Glauber dynamics of the Ising ferromagnet on the star lattice 3.12.12

Every site of the star lattice 3.12.12 (each site has 2 triangle bonds and 1 linking bond) has a spin + or −. A configuration's weight has a factor 6 per triangle bond with equal spins and 10/9 per linking bond with equal spins. At rate 1 each site is redrawn given the rest. Bound the generator's least nonzero decay rate Δ, for all large periodic systems whose sides are multiples of 6 cells.

All bounds and ranges are rounded outwards (lower limits down, upper ones up). The percentage width comes from the printed bounds.

Dobrushin's bound. A one-site difference between two coupled copies heals at rate 1. It spreads to a neighbour no faster than its influence, the total variation by which it changes that neighbour's law. So Δ ≥ 1 − Σ influence. Throughout, outside neighbours are treated as independent, even if shared or adjacent, which only adds cases. A site's law, as one neighbour (the partner) changes, with one row for each value of its odds:
other neighbours | odds +:− without the partner | P(+) if the partner is +, − | influence
triangle bond:
triangle +, linking + | 20:3 | 40/41, 10/19 | 350/779
triangle +, linking − | 27:5 | 162/167, 9/19 | 1575/3173
triangle −, linking + | 5:27 | 10/19, 5/167 | 1575/3173
triangle −, linking − | 3:20 | 9/19, 1/41 | 350/779
linking bond:
triangle ++ | 36:1 | 40/41, 162/167 | 38/6847
triangle +− | 1:1 | 10/19, 9/19 | 1/19
triangle −− | 1:36 | 5/167, 1/41 | 38/6847
With the largest influences rounded up, 1 − (2·0.4964 + 1·1/19) is about −0.045, so it fails.

Pairs. Minus the generator is a sum H of projectors hₓ = 1 − (conditional average over site x), which commute unless adjacent, so H² ≥ H + Σ{h,h′} over bonds. Also {h,h′} ≥ −c(h + h′), with c the two sites' maximal correlation given the rest. The largest distinct values:
bond | their odds without each other | joint weights | c²
triangle | 27:5, 27:5 | [[1458,45], [45,50]] | 70875²/(1503·95·1503·95) = 0.2464
linking | 1:1, 1:1 | [[10,9], [9,10]] | 19²/(19·19·19·19) = 1/361
So the largest c on each bond equals the largest influence, and this gains nothing on Dobrushin.

The coefficient of h may depend on the other sites, which h leaves alone. An exact check shows {h,h′} + ah + a′h′ ≥ 0 with these a, listed by the site's odds without its partner, for partner +, −:
linking bond: 36:1 → 0.0495, 0.0045; 1:1 → 0.0527, 0.0527; 1:36 → 0.0045, 0.0495
triangle bond: 20:3 → 0.4739, 0.4482; 27:5 → 0.4964, 0.4964; 5:27 → 0.4964, 0.4964; 3:20 → 0.4482, 0.4739
Over its bonds, a site's a add up to 0.0495 + 2·0.4739 = 0.9973 amid triangle ++, linking +; 0.0045 + 2·0.4964 = 0.9973 amid triangle ++, linking −; 0.0527 + 0.4482 + 0.4964 = 0.9973 amid triangle +−, linking +; 0.0527 + 0.4964 + 0.4482 = 0.9973 amid triangle +−, linking −; 0.0045 + 2·0.4964 = 0.9973 amid triangle −−, linking +; 0.0495 + 2·0.4739 = 0.9973 amid triangle −−, linking −. The largest possible sum is 0.9973, so Δ ≥ 0.0027.

Clusters. A semidefinite program shares the products in H² among the bonds and the connected sets of k sites, so that each set's Σb{h,h′} + Σah is ≥ 0 for every boundary. Then Δ ≥ 1 − Σa, summed over the sets that contain a site.
k | shapes | boundary cases | Δ ≥ (each a constant) | Δ ≥ (each a depends on the neighbours) | unknowns in the latter | seconds
2 | 2 | 16 | fails (≈ −0.045) | 0.00281 | 14 | 0.03
3 | 2 | 44 | 0.0103 | 0.0401 | 46 | 0.07
4 | 3 | 82 | 0.0339 | 0.0448 | 76 | 0.6
5 | 3 | 148 | 0.0372 | 0.0457 | 125 | 5
Without the positive products of non-neighbours, k = 5 gives 0.0454.

Upper bound. Δ ≤ ⟨H²⟩/⟨H⟩ for any test function. Take Σεₓuₓ, with u = 1, −1 on +, − and ε of one sign. With dₓ = hₓuₓ, the ratio is 1 + 2Σ_bonds Re(ε*ε′)⟨dd′⟩/Σ_sites |ε|²⟨d²⟩. Each average lies between its extremes over all boundary conditions of a surrounding patch:
patch | ⟨d²⟩ | ⟨dd′⟩ triangle | ⟨dd′⟩ linking | Δ ≤
6 sites (0.01 s) | 0.149 to 0.152 | −0.0717 to −0.0705 | −0.001206 to −0.001197 | 0.0645
10 sites (0.01 s) | 0.1508 to 0.151 | −0.0714 to −0.0712 | −0.001206 to −0.001197 | 0.0491
14 sites (0.02 s) | 0.15089 to 0.15092 | −0.0713 to −0.07128 | −0.001204 to −0.0012 | 0.0475
20 sites (0.5 s) | 0.15089 to 0.15091 | −0.071295 to −0.071287 | −0.001202 to −0.001201 | 0.0473
Per cell, the last is 1 + (−12·0.071287 − 6·0.001201)/(6·0.15091). So 0.0457 ≤ Δ ≤ 0.0473, a width of 3.4% of the upper bound.